Torsional levels of acrolein

Let φ be the O–C–C–C dihedral angle of acrolein (SMILES C=CC=O). In cm⁻¹, on 2π-periodic functions,

H = −(d/dφ)F(d/dφ) + V, F = 3.67 + 0.8 cos φ + 0.27 cos 2φ,
V = 1541 + 210 cos φ − 1228 cos 2φ + 150 cos 3φ + 47 cos 4φ.

V was fitted to MP2/def2-TZVPP energies along a relaxed scan (rms error 7 cm⁻¹), and F to the inverse reduced moment of inertia; the rounded numbers define H. Let E₀ < E₁ < … be the levels whose states are even in φ. Bound the ground level E₀ and the spacings above it, and find what they prove about the shape of acrolein. All claims are about this model, not about experiment.

Bounds, including derived ones, the tabulated min U and any figure marked "at least", are rounded outwards (lower ones down, upper ones up). Percentages come from the printed numbers.

Between 0° and 180°, V peaks at 92° (2821.0). The well at 0° has V = 720.000 and V″ = 2600.00, so its harmonic quantum is √(2·4.74000·2600.00) = 156.997 and its harmonic ground level 798.499. The well at 180° has V = 0.000 and V″ = 5720.00, so its harmonic quantum is √(2·3.14000·5720.00) = 189.530 and its harmonic ground level 94.765.

For any S(φ), Barta's inequality with exp S gives E₀ ≥ min U, where U = V − (FS′)′ − FS′². A cosine series S makes U a polynomial in cos φ, whose minimum is checked by Sturm's theorem.

S = −25.5 cos φ gives U ≈ 391.7 − 10.2 cos φ − 143.0 cos 2φ + 269.7 cos 3φ + 90.9 cos 4φ, with the minima 90.9 at 50° and 80.1 at 180°.

S = −27.11 cos φ + 0.694 cos 2φ gives a U with the minima 94.426 at 56° and 93.700 at 173°.

S = −27.0341719 cos φ + 1.53622158 cos 2φ + 0.36129802 cos 3φ gives a U with the minima 93.971965 at 126°, 93.971961 at 167° and 93.971961 at 180°.

cosines in S | best min U found | distance to the upper bound 93.972041, relative to the zero-point energy 94.0 | time
1 | 80.0 | 15% | 70 ms
2 | 93.70 | 0.29% | 100 ms
3 | 93.971960 | 8.6×10⁻⁵% | 300 ms

Excited levels need another argument. Keep cos mφ for m ≤ M. Within the omitted waves H ≥ 3.1m², and only the first 4 of them couple back, so a finite matrix bounds every level from below. That floor passes E₂ only from m ≈ √(798.2/3.1) = 16.0. The upper ends are Ritz values, and the results after this table use M = 36. Rows that would repeat the one above are left out.

M | E₀ | E₂ | time
6 | [−222, 149] | [238, 1043] | 8 ms
12 | [77, 96] | [442, 799] | 10 ms
18 | [93.965, 93.976] | [687, 799] | 10 ms
24 | [93.972039, 93.972042] | [798.230249, 798.230250] | 20 ms
30 | [93.972040, 93.972041] | [798.230249, 798.230250] | 30 ms

In this table Barta's bound with 3 cosines is passed at M = 24. The lowest harmonic level, 94.765, is too high by at least 0.79.

With E₁ in [464.1150, 464.1151], the spacing E₁ − E₀ is 370.14 to 370.15. The same truncation works in the other sector, where the bounds are subtracted before rounding. Among sin mφ, the lowest level is 186.59 to 186.60 above E₀. E₀ is about 2727.0 below the lowest peak, at 92°.

Which levels belong to the well at 0°? A Ritz vector's residual, over the certified distance to the neighbouring levels, bounds the error in any probability (Davis–Kahan), here by 2×10⁻⁷. The weights from 0° to 92°, with its symmetric images, are:

level | energy | weight
E₀ | [93.972040, 93.972041] | ≤ 0.001
E₁ | [464.1150, 464.1151] | ≤ 0.001
E₂ | [798.230249, 798.230250] | ≥ 0.999

So E₂ is the first of these levels to lie mostly in that range, and it is below the well's rim, 2821.0. That conformer of acrolein is 704.25 to 704.26 cm⁻¹ above the ground level. Against the well at 180°, the minima alone would say 720.00, and the harmonic levels 703.73.

Gaps and ratios use the printed bounds unless stated. Intermediate decimals and uncertified values are each rounded from full precision, but the harmonic levels and the differences between wells use the printed ones.